Thermal correlation of the spin-½ Heisenberg ferromagnet on the dual bow-tie lattice with two types of bond at T = 10

The infinite dual bow-tie lattice has sites A, B and C in each cell (x,y). With a bare letter meaning cell 0, the bonds of type 1 are the translates of A–B, A–B(1,0) and A–C(0,−1); those of type 2 are the translates of B–C and B–C(−1,0). Each site has Pauli matrices σ = (X, Y, Z), and H is the sum of −σᵢ·σⱼ over bonds of type 1 and −2 σᵢ·σⱼ over bonds of type 2. Bound ⟨Z₁Z₂⟩, where spin 1 is on B and spin 2 is on C, in any equilibrium state at temperature T = 10 that has all of H's symmetries.

Bounds are rounded outwards (lower ones down, upper ones up), unless marked "about". Gaps come from the printed numbers.

In equilibrium no local operator a can lower the free energy, which gives the energy–entropy balance ⟨a†[H,a]⟩/T ≥ ⟨a†a⟩ ln(⟨a†a⟩/⟨aa†⟩). The right side is convex, and so at least its tangent (1 + t)⟨a†a⟩ − c⟨aa†⟩ whenever c ≥ eᵗ.

Number the nearby sites 3 = A, 4 = A(−1,0), 5 = C(−1,0), 6 = A(0,1), 7 = B(1,0). Then [H, Z₁] = 2iY₁X₃ − 2iX₁Y₃ + 2iY₁X₄ − 2iX₁Y₄ + 4iY₁X₂ − 4iX₁Y₂ + 4iY₁X₅ − 4iX₁Y₅, and so on. Symmetry, with complex conjugation, reduces the averages needed below to m₁ = ⟨Z₁Z₂⟩, m₂ = ⟨Z₂Z₆⟩, m₃ = ⟨Z₁Z₆⟩, m₄ = ⟨Z₁Z₇⟩, m₅ = ⟨Z₁Z₃⟩, m₆ = ⟨Z₂Z₃⟩, m₇ = ⟨Z₂Z₄⟩ and m₈ = ⟨Z₂Z₅⟩. Each inequality is scaled to whole numbers.

For a lower bound:
a = X₁X₂ − Y₁Y₂ has ⟨a†a⟩ = 2 + 2m₁, ⟨aa†⟩ = 2 + 2m₁ and ⟨a†[H,a]⟩ = 32m₁ + 8m₂ + 4m₃ + 8m₄ + 16m₅ + 4m₆ + 4m₇ + 8m₈, and with t = 0, c = 1 gives 8m₁ + 2m₂ + m₃ + 2m₄ + 4m₅ + m₆ + m₇ + 2m₈ ≥ 0.
a = X₂ − X₁ − iY₁Z₂ has ⟨a†a⟩ = 3 − 6m₁, ⟨aa†⟩ = 3 + 2m₁ and ⟨a†[H,a]⟩ = −16 + 88m₁ + 8m₂ − 4m₃ − 8m₄ + 16m₅ − 4m₆ − 4m₇ − 8m₈, and with t = 0, c = 1 gives −4 + 42m₁ + 2m₂ − m₃ − 2m₄ + 4m₅ − m₆ − m₇ − 2m₈ ≥ 0.
The positive operator (1 − X₂X₆)(1 − Y₂Y₆) gives 1 − 3m₂ ≥ 0.
The positive operator (1 − X₁X₃)(1 − Y₁Y₃) gives 1 − 3m₅ ≥ 0.
Added with weights 3, 3, 4, 8, these make 150m₁ ≥ 0. So m₁ ≥ 0.

For an upper bound:
a = X₁X₂ + Y₁Y₂ + Z₁Z₂ has ⟨a†a⟩ = 3 − 6m₁, ⟨aa†⟩ = 3 − 6m₁ and ⟨a†[H,a]⟩ = 48m₁ + 12m₂ − 12m₃ − 24m₄ + 24m₅ − 12m₆ − 12m₇ − 24m₈, and with t = 0, c = 1 gives 4m₁ + m₂ − m₃ − 2m₄ + 2m₅ − m₆ − m₇ − 2m₈ ≥ 0.
a = X₂ − X₁ + iY₁Z₂ − iZ₁Y₂ has ⟨a†a⟩ = 4 + 4m₁, ⟨aa†⟩ = 4 − 12m₁ and ⟨a†[H,a]⟩ = 32 + 80m₁ + 12m₂ + 4m₃ + 8m₄ + 24m₅ + 4m₆ + 4m₇ + 8m₈, and with t = 3/2, c = 9/2 gives 28 − 140m₁ + 3m₂ + m₃ + 2m₄ + 6m₅ + m₆ + m₇ + 2m₈ ≥ 0.
The positive operator (1 − X₁X₃)(1 − Y₁Y₃) gives 1 − 3m₅ ≥ 0.
Added with weights 1, 1, 2, these make 30 − 136m₁ + 4m₂ + 2m₅ ≥ 0. As no m exceeds 1 in size, m₁ ≤ 9/34, about 0.265.

Imposing this for every a on k connected sites, at 12 equally spaced t up to ±1.1, with stationarity and positive density matrices on k + 1 sites, is a semidefinite program. Gaps are relative to a 14-site cluster's uncertified 0.15.
k | shapes of k sites | unknown averages | m₁ ≥ | m₁ ≤ | gap | time
1 | 3 | 3 | −0.087 | 0.334 | 281% | 0.2 s
2 | 3 | 10 | 0.052 | 0.219 | 111% | 0.3 s
3 | 8 | 84 | 0.093 | 0.201 | 72% | 4 s

At k = 3, the range is [−0.667, 0.334] without the balance inequalities, [0.085, 0.331] with only the negative t, [0.081, 0.201] with only the positive t, and [0.090, 0.209] with four t up to ±0.9. Leaving out stationarity changes neither end by as much as 0.001. At other temperatures, with the t spaced to suit, it is [0.042, 0.052] at T = 40, [0.070, 0.104] at T = 20, [0.097, 0.305] at T = 5 and [0.095, 0.331] at T = 5/2.